Ising model on the oblique lattice, with J₁, J₂, J₃ and Y

The infinite oblique lattice consists of the integer points (x, y), with metric R² = 3x² + 2xy + 4y². Each site has a spin σ = ±1, and H = Σ J σᵢσⱼ + Σ Y σᵢσⱼσₖσₗ, counting each pair once, with couplings labelled by symmetry class. Y acts on every image of the parallelogram (0,0), (1,0), (0,1), (1,1) (1 per site).

class | R² | example | pairs per site
1 | 3 | (0,0) to (1,0) | 1
2 | 4 | (0,0) to (0,1) | 1
3 | 5 | (1,0) to (0,1) | 1

Bound the ground-state energy per site, E₀, for (J₁, J₂, J₃, Y) = (3, −2, −3, 1), (5, 2, 3, 3) and (3, 2, 1, 1).

With spatial averages C = ⟨σᵢσⱼ⟩ and U = ⟨σᵢσⱼσₖσₗ⟩, the energy per site is E = J₁C₁ + J₂C₂ + J₃C₃ + YU. An inequality that holds in every state of a small cluster can be averaged over all the cluster's symmetry images. That makes it a linear constraint on these moments in any configuration, periodic or not. Below, a, b, c, … are the values on a cluster's sites, in order, and brackets give the classes of their pairs. Each step adds a constraint that the last optimum violates, and minimizes E again. The steps were picked from a wider search, with the final certificate known.

For (3, −2, −3, 1), E = 3C₁ − 2C₂ − 3C₃ + U. Term by term, E ≥ −9 at the moments (C₁, C₂, C₃, U) = (−1, 1, 1, −1).
On the triangle a (0,0), b (1,0), c (0,1) [ab in class 1; ac in 2; bc in 3], ⟨(a+b−c)²⟩ = 3 + 2C₁ − 2C₂ − 2C₃ ≥ 1, as the sum is odd, so L₁ = 1 + C₁ − C₂ − C₃ ≥ 0. It was −2 at the last optimum; now linear programming gives E ≥ −5 at (−1, −1, 1, −1).
On the parallelogram a (0,0), b (1,0), c (0,1), d (1,1), add these lines, whose means follow the arrows:
  ab + cd → 2C₁
  abcd → U
Over 2⁴ states the least sum is −1, so L₂ = 1 + 2C₁ + U ≥ 0. It was −2; now E ≥ −4 at (0, 0, 1, −1).
The certificate is E + 4 = 2L₁ + (1/2)L₂ + (1 − C₃) + (1/2)(1 + U), in which no term is negative. From above, a search of periodic cells suggests σ = −1 only where x + y ≡ 0, 1 mod 4 (4-site cell). Per cell 2 of 4, 2 of 4 and 0 of 4 pairs are antiparallel, which matches the optimum, so E₀ = −4.
Relative to the ordering energy (a uniformly random configuration’s energy minus this one’s), 4, the gap went 125%, 25%, 0, and dropping one constraint reopens it to 75% (L₁) or 25% (L₂). For general couplings the multipliers are −J₂ on L₁, (J₁ + J₂)/2 on L₂, J₂ − J₃ on (1 − C₃) and (2Y − J₁ − J₂)/2 on (1 + U). Varying Y alone, the proof holds for Y ≥ 1/2. Below 1/2 the structure is beaten by σ = −1 only where x + y ≡ 0 mod 2 (2-site cell), with moments (−1, −1, 1, 1).

For (5, 2, 3, 3), E = 5C₁ + 2C₂ + 3C₃ + 3U. With L₁ and L₂, E ≥ −8 at (0, −1, −1, −1).
On the sites of L₁, (a+b+c)² ≥ 1 gives L₃ = 1 + C₁ + C₂ + C₃ ≥ 0. It was −1; now E ≥ −6 at (0, 0, −1, −1).
The certificate is E + 6 = (3/2)L₂ + 2L₃ + (1 + C₃) + (3/2)(1 + U). Take σ = −1 only where x − y ≡ 0, 1 mod 4 (4-site cell). Per cell 2 of 4, 2 of 4 and 4 of 4 pairs are antiparallel, which matches the optimum, so E₀ = −6.
Relative to the ordering energy, 6, the gap went 33%, 0, and dropping one constraint reopens it to 50% (L₂) or 33% (L₃). The simpler choice of σ = −1 only where x ≡ 0 mod 2 (2-site cell) has moments (−1, 1, −1, 1), so the certificate's nonzero term is 1 + U = 2, and it lies (3/2)·2 = 3 above the lower bound.

For (3, 2, 1, 1), E = 3C₁ + 2C₂ + C₃ + U. With L₁ to L₃, E ≥ −3 at (−1, −1, 1, 1).
The certificate is E + 3 = L₂ + L₃ + (1 + C₂). Take σ = −1 only where x + y ≡ 0 mod 2 (2-site cell). Per cell 2 of 2, 2 of 2 and 0 of 2 pairs are antiparallel, which matches the optimum, so E₀ = −3.
Relative to the ordering energy, 3, dropping one constraint reopens the gap to 67% (L₂) or 67% (L₃). For general couplings the multipliers are Y on L₂, J₃ on L₃, J₁ − J₃ − 2Y on (1 + C₁) and J₂ − J₃ on (1 + C₂). Varying J₃ alone, the proof holds for 0 ≤ J₃ ≤ 1.

The searches whose results were kept took 0.2 s.